Weighted clusters for the transverse-field Ising ferromagnet on the triangle-decorated Shastry–Sutherland lattice, J = (−1, −1, −1, −1, −1), h = 4

Spins 1/2 with Pauli matrices X, Y, Z sit on the infinite Shastry–Sutherland lattice with an extra site joined to both ends of every bond. Its 2D cell has 14 sites (A1 to A4, B1 to B8, C1, C2), and A2(0,1) is A2 shifted by (0,1) cells. Each cell's 30 bonds form five symmetry classes:
class 1, J₁ = −1: A1–A2, A1–A2(0,1), A1–A3, A1–A3(−1,0), A2–A4, A2–A4(−1,0), A3–A4, A3–A4(0,1) (original bonds, making a connected net)
class 2, J₂ = −1: A1–B2, A1–B3, A2–B1, A2–B5, A3–B7, A3–B8, A4–B4(1,0), A4–B6 (making three-site paths)
class 3, J₃ = −1: A1–B5, A1–B8, A2–B3(0,−1), A2–B4, A3–B2(1,0), A3–B6(0,1), A4–B1, A4–B7 (making three-site paths)
class 4, J₄ = −1: A1–A4(−1,1), A2–A3 (original bonds, making dimers)
class 5, J₅ = −1: A1–C2, A2–C1, A3–C1, A4–C2(1,−1) (making three-site paths)
H = Σ J ZᵢZⱼ − h Σ Xᵢ counts each bond once, with h = 4. Bound the ground-state energy per site, e.

Bounds are rounded outwards (lower ones down, upper ones up). Gaps and percentages come from the printed numbers.

Let z₁, z₂, z₃, z₄, z₅ be the means of ⟨ZZ⟩ over each class and x(A), x(B), x(C) those of ⟨X⟩ over each letter's sites. Then e = −(4/7)z₁ − (4/7)z₂ − (4/7)z₃ − (1/7)z₄ − (2/7)z₅ − (8/7)x(A) − (16/7)x(B) − (4/7)x(C). A site's X term anticommutes with its half of its bonds, of norm 5 at an A site, 1 at a B site and 1 at a C site. Their squares add, so e ≥ −(2/7)√(4² + 5²) − (4/7)√(4² + 1²) − (1/7)√(4² + 1²) ≥ −4.7746.

Any state bounds e from above. These repeat a unit along the given cell vectors, perhaps with commuting or disjoint gates on top, so that interval arithmetic can evaluate them on the infinite lattice.
optimized unit | repeated by | e ≤
14 unentangled spins | (1,0) (0,1) | −4.2230
14 spins with 30 commuting gates exp(−iθSᶻSᶻ), one a bond, in local axes | (1,0) (0,1) | −4.2452
one 15-site and one 13-site cluster | (1,1) (1,−1) | −4.2390
one 14-site cluster joined by two 4-site gates | (1,0) (0,1) | −4.2448

For Anderson's cluster bound, spread one cell's total couplings, −8 for z₁, −8 for z₂, −8 for z₃, −2 for z₄, −4 for z₅, −16 for x(A), −32 for x(B) and −8 for x(C), over the matching terms in a cluster, to make an operator W. Averaged over its symmetry copies, ⟨W⟩ = 14e in the ground state, so e ≥ λ/14 for its lowest eigenvalue λ. The weights can be tuned, and other terms added with weights that cancel over equivalent places, since neither changes that average. These are five of 35 clusters tried with tuned weights, each the best trade-off of bound and simplicity in its size range, except IV, picked as a weaker contrast:
I, a class-3 bond with five of its nine neighbours: A1, B5, A2, A3, C2, A4(−1,1), A3(−1,0)
II, A1 with eight of its ten neighbours: A1, C2, A4(−1,1), A2, A3, B5, B8, A2(0,1), A3(−1,0)
III, A1 with its ten neighbours: A1, C2, A4(−1,1), A2(0,1), A3(−1,0), B2, B3, A2, A3, B5, B8
IV, C1 with its two neighbours and eight further sites: C1, A2, A3, A1(1,0), A1(0,−1), A4(−1,0), A4(0,1), B4, B2(1,0), B3(0,−1), B6(0,1)
V, C1 with its two neighbours and ten further sites: C1, A2, A3, A1, A4, B1, B5, B7, B8, A1(1,0), A1(0,−1), A4(−1,0), A4(0,1)

The table has certified lower bounds on e, with the number of free weights in brackets. The gap is from a row's best bound to the best trial state's energy, relative to that energy's magnitude, 4.2452.
cluster | sites | bonds by class | equal weights | tuned weights | added pair terms | added three-site terms | gap | seconds
I | 7 | 4+1+1+2+2 | −4.3629 | −4.3124 (9) | −4.3101 (25) | −4.3096 (68) | 1.5% | 0.6
II | 9 | 6+2+2+2+2 | −4.3448 | −4.2920 (7) | −4.2910 (15) | −4.2909 (36) | 1.1% | 0.6
III | 11 | 6+4+4+2+2 | −4.3332 | −4.2763 (10) | −4.2752 (25) | not run | 0.71% | 1
IV | 11 | 4+4+4+3+2 | −4.3456 | −4.3028 (2) | −4.3013 (4) | none free | 1.3% | 1
V | 13 | 8+4+4+3+2 | −4.3521 | −4.2776 (4) | −4.2762 (8) | not run | 0.73% | 8
On III, tuned weights close 65% of the gap from −4.3332 and added pair terms 1.3%. The 9 sites of II beat the 11 of IV by 0.0104.

Number the sites of III from 1 to 11. Each row's terms share its weight evenly.
for | terms | equal weight | mean in a ground state of that W | tuned weight
z₁ | 1–4, 1–5 | −8/3 | 0.573 | −4.3
z₁ | 1–8, 1–9 | −8/3 | 0.536 | −4.5
z₁ | 3–4, 3–5 | −8/3 | 0.505 | 0.8
z₂ | 1–6, 1–7 | −4 | 0.329 | −5.9
z₂ | 8–10, 9–11 | −4 | 0.303 | −2.1
z₃ | 1–10, 1–11 | −4 | 0.321 | −6.1
z₃ | 4–7, 5–6 | −4 | 0.313 | −1.9
z₄ | 1–3 | −1 | 0.607 | −2.2
z₄ | 8–9 | −1 | 0.421 | 0.2
z₅ | 1–2 | −2 | 0.336 | −3.1
z₅ | 2–3 | −2 | 0.324 | −0.9
x(A) | 1 | −8/3 | 0.521 | −11.2
x(A) | 3 | −8/3 | 0.722 | −0.6
x(A) | 4, 5 | −16/3 | 0.769 | −1.8
x(A) | 8, 9 | −16/3 | 0.804 | −2.4
x(B) | 6, 7 | −16 | 0.931 | −15.7
x(B) | 10, 11 | −16 | 0.933 | −16.3
x(C) | 2 | −8 | 0.928 | −8
Equal weights let x(A) be 0.521 on site 1 but 0.804 on the equivalent site 8. Tuning gives these two terms the weights −11 and −1.2, and both means become 0.679 in a mixture of the tuned W's lowest states. With these rounded weights, interval Cholesky factorization proves W ≥ −59.8682, so e ≥ −4.2763.

The best lower bound is the table's entry for III with added pair terms, whose certificate isn't printed. So −4.2752 ≤ e ≤ −4.2452, which is 0.0222 to 0.0522 below the unentangled state's −4.2230. Quantum Monte Carlo on 896 sites at temperature 1/10 gives an uncertified −4.2493 ± 0.0011, 86% of the way from the lower bound to the upper.
uncertified mean | optimum of cluster III | best trial state | difference × coefficient in e
z₁ | 0.5569 | 0.6381 | −0.0464
z₂ | 0.2933 | 0.3178 | −0.0140
z₃ | 0.2931 | 0.3178 | −0.0141
z₄ | 0.5588 | 0.6387 | −0.0114
z₅ | 0.2952 | 0.3179 | −0.0065
x(A) | 0.6795 | 0.5961 | 0.0953
x(B) | 0.9384 | 0.9289 | 0.0217
x(C) | 0.9381 | 0.9289 | 0.0053
The last column adds up to 0.0299, which differs from cluster III's gap of 0.0300 owing to rounding.

Retuning cluster III, without added terms, at other values of h gives these bounds, beside some of its uncertified means:
h | e ≥ | x(A) | x(B) | x(C)
1 | −2.3268 | 0.11 | 0.45 | 0.45
2 | −2.8046 | 0.25 | 0.72 | 0.72
3 | −3.4708 | 0.44 | 0.86 | 0.86
5 | −5.1804 | 0.84 | 0.97 | 0.97
6 | −6.1323 | 0.91 | 0.99 | 0.99
8 | −8.0867 | 0.96 | 0.99 | 0.99
Used as a trial state at another h, the original ground state has energy e + (−(2/7)x(A) − (4/7)x(B) − (1/7)x(C))(h − 4), which can't be below that row's bound. Since e ≤ −4.2452, h = 5 gives (2/7)x(A) + (4/7)x(B) + (1/7)x(C) ≤ (−5.1804 + 4.2452)/(−1) ≤ 0.936 and h = 3 gives (2/7)x(A) + (4/7)x(B) + (1/7)x(C) ≥ (−3.4708 + 4.2452)/1 ≥ 0.774.